Two strictly correlated electrons in an exponential dot with a dome-shaped core

In the continuous plane, two electrons have a density ρ that is the sum of a part ∝ (1 − r²/4)³ for r < 2, holding 0.5, and a part ∝ exp(−r), holding 1.5. Pairs at distance d repel with w = 1/d. V is the least mean repulsion of any plan, a joint distribution of the two positions with density ρ.

Bounds on the repulsion are rounded outwards (lower ones down, upper ones up). Gaps come from the printed numbers.

The distance is at most r₁ + r₂, with equality on opposite sides of the centre. Its mean is therefore at most ∫rρ ≈ 0.5·0.8127 + 1.5·2 ≈ 3.406, and as w is falling and convex, V ≥ w(∫rρ) ≥ 0.293. Placing the second electron at −r₁ gives V ≤ ∫ρ/(4r) ≤ 0.604. Convexity also makes it best to match small radii with large ones, since swapping partners brings two distances closer together whenever one pair has both larger radii. With N(r) the mean number within r, the optimal plan has N(r₁) = t and N(r₂) = 2 − t, for t uniform in (0, 1). The two radii meet at r = 1.29.

To bound its energy, cut t into K equal slices. Since w is convex, a pair's mean repulsion in a slice is at least w at its mean distance (Jensen), and at most the chord of w there, drawn across all distances that the positions' ranges allow (w at the least, if they are unbounded). For K = 5, with the chords from unrounded radii:
t | inner radius | outer radius | mean distance | repulsion ≥ | ≤
0 to 0.2 | 0 to 0.441 | 3.52 to ∞ | 0.286 + 4.75 | 0.198 | 0.284
0.2 to 0.4 | 0.441 to 0.662 | 2.60 to 3.52 | 0.555 + 3.02 | 0.279 | 0.288
0.4 to 0.6 | 0.662 to 0.861 | 2.02 to 2.60 | 0.762 + 2.30 | 0.326 | 0.333
0.6 to 0.8 | 0.861 to 1.06 | 1.59 to 2.02 | 0.962 + 1.80 | 0.362 | 0.368
0.8 to 1 | 1.06 to 1.29 | 1.29 to 1.59 | 1.176 + 1.435 | 0.382 | 0.387

Averaging over the slices, with the last upper bound standing for V in gap/V:
K | V ≥ | V ≤ | gap/V | time
1 | 0.293 | 0.773 | 154% | <0.01 s
2 | 0.305 | 0.416 | 36% | <0.01 s
5 | 0.3094 | 0.3320 | 7.2% | <0.01 s
20 | 0.31175 | 0.31408 | 0.75% | 0.03 s
100 | 0.311952 | 0.312182 | 0.074% | 0.1 s
500 | 0.3119721 | 0.3119995 | 0.0088% | 0.5 s

The dual certificate is the Kantorovich potential u, with u′(r) = w′(r + f), where f is the partner's radius, and u(∞) = 0. Then u(r₁) + u(r₂) − w(d) is greatest on the plan, where it equals 0.616, so V = ∫ρu − 0.616. Uncertified values:
r | N(r) | f | w(r + f) | u(r) | u(f)
0.091 | 0.010 | 7.11 | 0.139 | 0.615 | 0.140
0.21 | 0.050 | 5.22 | 0.184 | 0.612 | 0.189
0.38 | 0.153 | 3.87 | 0.235 | 0.604 | 0.247
0.56 | 0.303 | 2.98 | 0.282 | 0.592 | 0.306
0.71 | 0.447 | 2.448 | 0.317 | 0.578 | 0.354
0.86 | 0.599 | 2.026 | 0.347 | 0.562 | 0.401
1 | 0.738 | 1.71 | 0.369 | 0.544 | 0.441
1.2 | 0.922 | 1.40 | 0.385 | 0.515 | 0.486
1.4 | 1.078 | 1.20 | 0.385 | 0.485 | 0.515
1.8 | 1.305 | 0.956 | 0.363 | 0.429 | 0.550
2.6 | 1.599 | 0.663 | 0.306 | 0.339 | 0.583
3.9 | 1.851 | 0.374 | 0.234 | 0.246 | 0.604